Electron capture from hydrogen (n = 1) into Sc²⁰⁺ (n = 13)

An electron in ℝ³ has H = −½Δ − 21/r_A − 1/r_B in atomic units, with A and B fixed R apart. In ξ = (r_A+r_B)/R and η = (r_B−r_A)/R, the level 13qσ of ScH²¹⁺ has axial angular momentum m = 0, no node in ξ and 12 nodes in η, and 14rσ has one more in η (the names are those of the united atom). How close do their energies E come for 20 ≤ R ≤ 30?

Bounds are rounded outwards (lower ones down, upper ones up). Percentages and the tables' bounds on the gap come from the printed numbers.

A's n = 13 parabolic state with n₁ = 0, n₂ = 12 has E ≈ −1.305 − 1/R − 78/(7R²) − 133.4/R³, and B's n = 1 state with n₂ = 0 has E ≈ −1/2 − 21/R. To order 1/R these uncertified curves meet at 20/(136/169) = 24.9, and with all their terms at 24.0. Their combinations have 12 + 0 = 12 or 13 nodes in η.

With E = −2p²/R², 2r_Ar_B(H−E) is the sum of X = −∂(ξ²−1)∂ + p²(ξ²−1) − 22Rξ on ξ > 1 and Y = −∂(1−η²)∂ + p²(1−η²) − 20Rη on |η| < 1. Both levels use X's lowest eigenvalue α, with Y's 13th or 14th β. Those never coincide, so 13qσ and 14rσ can't cross. As α + β grows with p and vanishes at a level, the level is above a trial energy exactly when α + β > 0 there. On Laguerre and Legendre series, X and Y are diagonal plus a sum of squares. Dropping the squares beyond a cut gives exact floors under α and β, and zeroing the coefficients beyond it gives ceilings.
At R = 23.72 and p = 19.77, 13qσ has α ≤ −497.20 and β ≤ 497.13, so α + β ≤ −0.07, and 14rσ has α ≥ −497.21 and β ≥ 497.42, so α + β ≥ 0.21. In Y, 390.9(1−η²) − 474.4η crests at η = −0.61 with the value 534.8, 37.7 above 13qσ's β ≈ 497.1, so the electron has to tunnel from B to A.

At 23.72, cuts at N Laguerre and L Legendre terms give:
N | L | 13qσ | 14rσ | apart by at least | time
3 | 24 | [−4.70, −1.32] | [−4.00, −1.17] | overlap | 10 ms
3 | 27 | [−2.70, −1.38] | [−2.19, −1.27] | overlap | 20 ms
3 | 30 | [−1.64, −1.38] | [−1.42, −1.34] | overlap | 10 ms
3 | 33 | [−1.415, −1.388] | [−1.410, −1.383] | overlap | 20 ms
4 | 36 | [−1.39051, −1.39010] | [−1.38776, −1.38736] | 0.00234 | 20 ms
5 | 39 | [−1.39018, −1.39016] | [−1.38745, −1.38743] | 0.00271 | 20 ms

From 20 to 30 the two trade places. The last column has each one's probability (uncertified) of being on B's side of the crest in Y's potential.
R | 13qσ | 14rσ | gap ≤ | on B
20 | [−1.56, −1.55] | [−1.43, −1.42] | 0.14 | 0.98, 0.04
23.5 | [−1.3976, −1.3975] | [−1.3902, −1.3901] | 0.0075 | 0.95, 0.05
23.65 | [−1.3922, −1.3921] | [−1.3887, −1.3886] | 0.0036 | 0.79, 0.21
23.72 | [−1.390170, −1.390169] | [−1.387438, −1.387437] | 0.00274 | 0.48, 0.51
23.8 | [−1.3888, −1.3887] | [−1.3852, −1.3851] | 0.0037 | 0.15, 0.85
24 | [−1.3870, −1.3869] | [−1.3782, −1.3781] | 0.0089 | 0.02, 0.98
30 | [−1.36, −1.35] | [−1.21, −1.20] | 0.16 | <0.01, >0.99

A table says nothing between its rows, but the product RE falls as R grows, by the virial theorem. So on a stretch [x, y] the gap is at least (y × 14rσ's floor at y − x × 13qσ's ceiling at x)/y. For instance,
on [27.1, 30], (27.1×1.36 − 30×1.21)/30 ≥ 0.0185;
on [25.6, 27.1], (25.6×1.376 − 27.1×1.277)/27.1 ≥ 0.0228;
on [24.74, 25.6], (24.74×1.381 − 25.6×1.323)/25.6 ≥ 0.0116;
on [23.727, 23.754], (23.727×1.39 − 23.754×1.3866)/23.754 ≥ 0.00182;
on [23.7, 23.727], (23.7×1.3906 − 23.727×1.3873)/23.727 ≥ 0.00171;
on [23.668, 23.7], (23.668×1.3915 − 23.7×1.3879)/23.7 ≥ 0.00172;
on [20.5, 22.18], (20.5×1.531 − 22.18×1.403)/22.18 ≥ 0.0120;
on [20, 20.5], (20×1.55 − 20.5×1.43)/20.5 ≥ 0.0821.
19 stretches prove a gap of at least 0.00150, 33 stretches (0.9 s) prove 0.00250, and 66 stretches (2.1 s) prove 0.00269. So the least gap is in [0.00269, 0.00274], which fixes it to 1.9%; its top end is 0.55% of hydrogen's n = 1 binding energy.

The slopes of the two series differ by 20/R² − 22.3/R³ − 400/R⁴ = 0.0327 at R = 23.7. With that, Landau–Zener theory (no bound) gives even odds of capture in one passage at the radial speed π(0.00274)²/(2 ln 2 × 0.0327) = 0.00052.